Squares of differential operators for a quartic dispersion

(a) On the line, with p = −i d/dx, let H = p⁴ + 6x⁴ − x². Enclose E₀, the infimum of ⟨H⟩.
(b) As in (a), with H = p⁴ + 6x⁴ − 3x².

Bounds are rounded outwards (lower ones down, upper ones up). Gaps and percentages come from the rounded numbers as printed.

(a) H is real, so take ψ real. Products are reduced by parts: ∫fψψ′ = −½∫f′ψ², ∫fψ′ψ″ = −½∫f′ψ′² and ∫fψψ″ = ∫(½f″ψ² − fψ′²).

The squares
  ‖ψ″ + (2/3)ψ‖² = ⟨p⁴ − (4/3)p² + 4/9⟩
  6‖x²ψ − (1/3)ψ‖² = ⟨6x⁴ − 4x² + 2/3⟩
  (4/3)‖ψ′ + (3/2)xψ‖² = ⟨(4/3)p² + 3x² − 2⟩
add up to ⟨H − 8/9⟩, so E₀ ≥ 8/9 > 0.88.

Mixing xψ′ into the squares does better:
  ‖ψ″ + (39/16)x²ψ + (35/16)xψ′ + (17/16)ψ‖² = ⟨p⁴ − (23/256)px²p − (69/16)p² + (1521/256)x⁴ − (2769/256)x² + 471/128⟩
  (15/256)‖x²ψ + (11/15)xψ′ − (7/15)ψ‖² = ⟨(121/3840)px²p + (15/256)x⁴ − (47/256)x² + 21/640⟩
  (7/120)‖xψ′ + (1/7)ψ‖² = ⟨(7/120)px²p − 1/140⟩
  (69/16)‖ψ′ + (35/23)xψ‖² = ⟨(69/16)p² + (3675/368)x² − 105/16⟩
  (5/368)‖xψ‖² = ⟨(5/368)x²⟩
These add up to ⟨H − 20/7⟩, so E₀ ≥ 20/7 > 2.85.

The state e^(−3x²/4) has ⟨p⁴⟩ = 27/16, ⟨x⁴⟩ = 1/3 and ⟨x²⟩ = 1/3, so E₀ ≤ 27/16 + 2 − 1/3 = 161/48 < 3.36.

The state (1 + 2x²/3)e^(−7x²/6) has ⟨p⁴⟩ = 637/396, ⟨x⁴⟩ = 9/28 and ⟨x²⟩ = 53/154, so E₀ ≤ 637/396 + 27/14 − 53/154 = 8851/2772 < 3.20.

So 2.85 ≤ E₀ ≤ 3.20, a gap of 11% of the height above the least value of H's Weyl symbol (3.13). Numerically (uncertified) E₀ ≈ 3.093. On the same scale the lower bounds 0.88 and 2.85 miss it by 71% and 7.8%, and the upper bounds 3.36 and 3.20 by 8.5% and 3.4%.

(b) The squares
  ‖ψ″ + (3/4)ψ‖² = ⟨p⁴ − (3/2)p² + 9/16⟩
  6‖x²ψ − (3/8)ψ‖² = ⟨6x⁴ − (9/2)x² + 27/32⟩
  (3/2)‖ψ′ + xψ‖² = ⟨(3/2)p² + (3/2)x² − 3/2⟩
add up to ⟨H − 3/32⟩, so E₀ ≥ 3/32 > 0.09.

Mixing xψ′ into the squares does better:
  ‖ψ″ + (61/25)x²ψ + (11/5)xψ′ + ψ‖² = ⟨p⁴ − (1/25)px²p − (21/5)p² + (3721/625)x⁴ − (1403/125)x² + 92/25⟩
  (29/625)‖x²ψ + (20/29)xψ′ − (25/29)ψ‖² = ⟨(16/725)px²p + (29/625)x⁴ − (22/125)x² + 9/145⟩
  (13/725)‖xψ′ − (9/13)ψ‖² = ⟨(13/725)px²p + 198/9425⟩
  (21/5)‖ψ′ + (148/105)xψ‖² = ⟨(21/5)p² + (21904/2625)x² − 148/25⟩
  (146/2625)‖xψ‖² = ⟨(146/2625)x²⟩
These add up to ⟨H − 701/325⟩, so E₀ ≥ 701/325 > 2.15.

The state e^(−3x²/4) has ⟨p⁴⟩ = 27/16, ⟨x⁴⟩ = 1/3 and ⟨x²⟩ = 1/3, so E₀ ≤ 27/16 + 2 − 1 = 43/16 < 2.69.

The state (1 + x²/2)e^(−x²) has ⟨p⁴⟩ = 105/83, ⟨x⁴⟩ = 537/1328 and ⟨x²⟩ = 127/332, so E₀ ≤ 105/83 + 1611/664 − 381/332 = 1689/664 < 2.55.

So 2.15 ≤ E₀ ≤ 2.55, a gap of 14% of the height above the least value of H's Weyl symbol (2.78). Numerically (uncertified) E₀ ≈ 2.409. On the same scale the lower bounds 0.09 and 2.15 miss it by 83% and 9.3%, and the upper bounds 2.69 and 2.55 by 10% and 5.1%.